Band bottom of a tetragonal array of quantum dots with space group P4₂

A particle in the infinite continuum has H = −∇²/(4π²) + V. The cell is spanned by perpendicular vectors of lengths 1, 1 and 0.8. With centres in fractional coordinates, V = −8 in balls of radius 0.16 centred at (1/4, 1/4, 5/8), (1/4, 3/4, 1/8), (3/4, 1/4, 1/8) and (3/4, 3/4, 5/8); V = −15 in balls of radius 0.11 centred at (0.15, 3/4, 0.65), (1/4, 0.15, 0.15), (3/4, 0.85, 0.15) and (0.85, 1/4, 0.65); and V = 0 elsewhere. Bound its least energy E₀.

Bounds are rounded outwards (lower ones down, upper ones up), and each term in a sum's upper bound is rounded up. Percentage widths come from the printed numbers.

The balls fill f = 4×(4π/3)×0.16³/0.8 ≈ 0.085786 and 4×(4π/3)×0.11³/0.8 ≈ 0.027876 of the cell. So ⟨V⟩ ≈ −1.1044, its variance is σ² ≈ 10.543, and −15 ≤ E₀ ≤ −1.10. Wave vectors are listed in the reciprocal basis, so exp(2πi G·r) is periodic for integers G = (h, j, l), and |G|² = h² + j² + 1.5625l². The ground state is periodic, and every wave but the constant has kinetic energy t = |G|² ≥ 1. Temple's bound fails, since 1 − 15 doesn't exceed ⟨V⟩. Capping all those t at 1 lowers H to 1 + V minus the projector on the constant. So E is a lower bound if 1 + V − E is positive, with harmonic mean at least 1. At E = −14.04 that mean is 1/(0.085786/7.04 + 0.027876/0.04 + 0.886338/15.04) ≈ 1.302.

The Fourier coefficients are V(G) = Σ V f F S, where F = 3(sin x − x cos x)/x³ at x = 2π|G| × radius, and S is the mean of exp(−2πi G·r) over the centres. Let w sum |V(G)|² over a set of equivalent G, so that by Parseval the w total σ². Among the first shells, it vanishes for (0, 0, 1) and (1, 1, 0). Off the constant, H ≥ t − 15, so by the Schur complement any E below −14 with Σ w/(t − 15 − E) ≤ ⟨V⟩ − E is a lower bound. Try E = −14.01, with F and w calculated from unrounded values:

G | count | t | x | F | S | w | w/(t − 0.99) ≤
(1, 0, 0) | 4 | 1 | 1.01, 0.69 | 0.903, 0.953 | 0, 0.294 | 0.05487 | 5.487
(1, 0, 1) | 8 | 2.5625 | 1.61, 1.11 | 0.764, 0.883 | 0, −0.173 + 0.238i | 0.0942 | 0.060
(1, 1, 1) | 8 | 3.5625 | 1.90, 1.30 | 0.683, 0.840 | 0.707 − 0.707i, −0.476 + 0.655i | 0.300 | 0.117
(2, 0, 0) | 4 | 4 | 2.01, 1.38 | 0.650, 0.822 | −1, −0.655 | 1.800 | 0.599
(2, 1, 0) | 4 | 5 | 2.25, 1.55 | 0.578, 0.781 | 0, 0.182 | 0.0141 | 0.004
(1, 2, 0) | 4 | 5 | 2.25, 1.55 | 0.578, 0.781 | 0, −0.769 | 0.252 | 0.063

The remaining 8.028, or 76% of σ², has t ≥ 5.5625 and adds at most 1.756. The total, 8.086, is under ⟨V⟩ − E ≥ 12.905, so E₀ ≥ −14.01, which beats −14.04.

Now keep all waves below t = Λ, and write [g] for a function's matrix in them. Schur's bound subtracts ([V²] − [V]²)/(Λ − 15 − E) from [V]. Capping the kinetic energy at Λ replaces [V] by [1/(Λ + V − E)]⁻¹ − Λ + E, since a positive g is at least [1/g]⁻¹. Either way, E is a lower bound if t plus that matrix has no eigenvalue below E.

waves | Λ | Ritz (upper) | Schur | capped | width/(⟨V⟩ − E₀) | time
1 | 1 | −1.10 | −14.78 | −14.04 | 337% | 7 ms
19 | 3.56 | −1.17 | −13.48 | −11.70 | 275% | 11 ms
47 | 6.25 | −2.07 | −12.31 | −9.66 | 198% | 21 ms
153 | 13 | −3.18 | −9.61 | −6.81 | 95% | 0.1 s
395 | 24.25 | −4.48 | −6.35 | −5.59 | 29% | 1.4 s
1011 | 45 | −4.94 | −5.30 | −5.24 | 7.8% | 16 s

So −5.24 ≤ E₀ ≤ −4.94. The table's percentages take ⟨V⟩ − E₀ as 3.8356. From 153 waves on, the width falls about as Λ^−2.0. The Ritz state has kinetic energy 5.8, and 0.73% and 71% of its weight in the two sets of balls, which fill 8.6% and 2.8%.

Second-order perturbation theory has Σw/t ≈ 0.055 + 0.037 + 0.084 + 0.450 + 0.003 + 0.050, plus at most 1.444. Its energy, in [−3.23, −1.78], is provably too high.

At other strengths:

V scaled by | ⟨V⟩ | capped, one wave | E₀ from 395 waves
−1 | 1.10 | 0.10 | [0.479, 0.512]
0.25 | −0.28 | −2.79 | [−0.388, −0.376]
1 | −1.10 | −14.04 | [−5.59, −4.48]
4 | −4.42 | −59.03 | [−48.0, −39.1]